One electron on the bare nuclei of tetrafluoroethylene

The 6 nuclei of C₂F₄ are fixed by this idealized Z-matrix, in bohr and degrees:
F1
C2 F1 2.55
F3 C2 2.55 F1 120
C4 C2 2.5 F1 120 F3 180
F5 C4 2.55 C2 120 F1 0
F6 C4 2.55 C2 120 F1 180
One nonrelativistic electron in ℝ³ has H = −½Δ − Σ Zᵢ/rᵢ in atomic units. We enclose the deepest levels of this ion, C₂F₄⁴⁷⁺.

Bounds are rounded outwards (lower ones down, upper ones up). Percentages come from the printed numbers.

Near a nucleus Z, the other 5 attract by Φ + U₁ + U₂ + …, where the multipole Uₗ has the angular mean square (Mₗrˡ)²/(2l+1), so M₁ is the field. Its 1s level should be near e = −Z²/2 − Φ. Distances are shown rounded, but all sums use them unrounded.
F1, F3, F5 and F6: Φ = 6/2.55 + 9/4.42 + 6/4.37 + 9/5.05 + 9/6.71 ≈ 8.886, so e ≈ −49.386. The fields at F1, 0.92 from C2, 0.46 from F3, 0.35 from F5, 0.31 from C4 and 1 more, combine to M₁ = 1.98; M₂ = 0.498 and M₃ = 0.155.
C2 and C4: Φ = 2×9/2.55 + 6/2.5 + 2×9/4.37 ≈ 13.575, so e ≈ −31.575. The fields at C2, 1.4 from F1, 1.4 from F3, 0.96 from C4, 0.47 from F5 and 1 more, combine to M₁ = 0.388; M₂ = 0.844 and M₃ = 0.457.

Cutting space into disjoint balls and their exterior, with Neumann conditions, lowers every level. For a nucleus alone in a ball of radius d, the slopes of hydrogen's regular s and p solutions at Zd give floors, in units of Z²: F (d = 1.1) has its first two levels above −0.501×81 and −0.142×81; C (d = 0.8) has its first two levels above −0.509×36 and −0.193×36. In C2's ball the others attract by at most Σ Z/(distance − 0.8) ≈ 2×9/1.75 + 6/1.7 + 2×9/3.57, which rounds up to 18.9. The exterior's potential is harmonic, so it is lowest on some ball's surface. For each ball, here are that attraction, the floors under its first two levels, and the floor under the potential on its surface.
ball | others | first | second | surface
F1, F3, F5, F6 | 12.6 | −53.2 | −24.2 | −20.8
C2, C4 | 18.9 | −37.3 | −25.9 | −26.4
So at most 6 levels lie under ρ = −26.4, set by C2's surface, and the ground energy is at least −53.2, against −1152 for the united atom.

With that count, Temple's lower bound lies about σ²/(−26.4 − e) under the energy of a trial function with variance σ². A plain 1s has σ² ≈ M₁²/Z² + 9M₂²/2Z⁴ + 45M₃²/Z⁶. The factor 1 + Σ Uₗ(1/(lZ²) + r/((l+1)Z)), over l ≤ L, cancels those multipoles and gains about 9M₁²/4Z⁴ + 15M₂²/2Z⁶ + 525M₃²/8Z⁸.
F1, F3, F5 and F6: σ² ≈ 1.98²/81 + 0.498²/1458 + 0.155²/11810 ≈ 0.049, and with every remainder bounded it is at most 0.049, costing 0.049/23.0 = 0.0021. Polarizing gains 0.0013 + 3.5×10⁻⁶ + 3.7×10⁻⁸, and leaves σ² ≤ 0.00025, 1.7×10⁻⁵, 1.4×10⁻⁵ for L = 1, 2, 3.
C2 and C4: σ² ≈ 0.388²/36 + 0.844²/288 + 0.457²/1037 ≈ 0.0069, and with every remainder bounded it is at most 0.0071, costing 0.0071/5.18 = 0.0014. Polarizing gains 0.00026 + 0.00011 + 8.2×10⁻⁶, and leaves σ² ≤ 0.0029, 0.00026, 2.4×10⁻⁵ for L = 1, 2, 3.

Lehmann's method treats the 6 functions together: if (H−λ)(H−ρ) is negative on the span of m of them, m levels lie between λ and ρ. Terms between sites are bounded by Cauchy–Schwarz. This and Ritz's upper bounds take 0.7 s of interval arithmetic. The table has each level's enclosure without polarization, its widths before rounding as L grows, and the best enclosure.
level | near | L=0 | widths at L=1, 2, 3 | best | width/Φ
1 | 4 F | [−49.3884, −49.3862] | 1×10⁻⁵, 6×10⁻⁷, 5×10⁻⁷ | [−49.3875714, −49.3875708] | 7×10⁻⁶%
2 | 4 F | [−49.3884, −49.3862] | 1×10⁻⁵, 6×10⁻⁷, 5×10⁻⁷ | [−49.3875714, −49.3875708] | 7×10⁻⁶%
3 | 4 F | [−49.3884, −49.3862] | 1×10⁻⁵, 6×10⁻⁷, 5×10⁻⁷ | [−49.3875714, −49.3875708] | 7×10⁻⁶%
4 | 4 F | [−49.3884, −49.3862] | 1×10⁻⁵, 6×10⁻⁷, 5×10⁻⁷ | [−49.3875714, −49.3875708] | 7×10⁻⁶%
5 | C2/C4 | [−31.5776, −31.5745] | 0.002, 0.002, 0.002 | [−31.577, −31.574] | 0.02%
6 | C2/C4 | [−31.5759, −31.5729] | 0.002, 0.002, 0.002 | [−31.575, −31.573] | 0.01%

C2 and C4, 2.5 apart, have an element of H − e of at most 0.002 between their functions, which limits the widths more than σ² does. Levels 5 and 6 aren't resolved, and differ by at most 0.0040. The balls' −53.2 was 7.7% too low.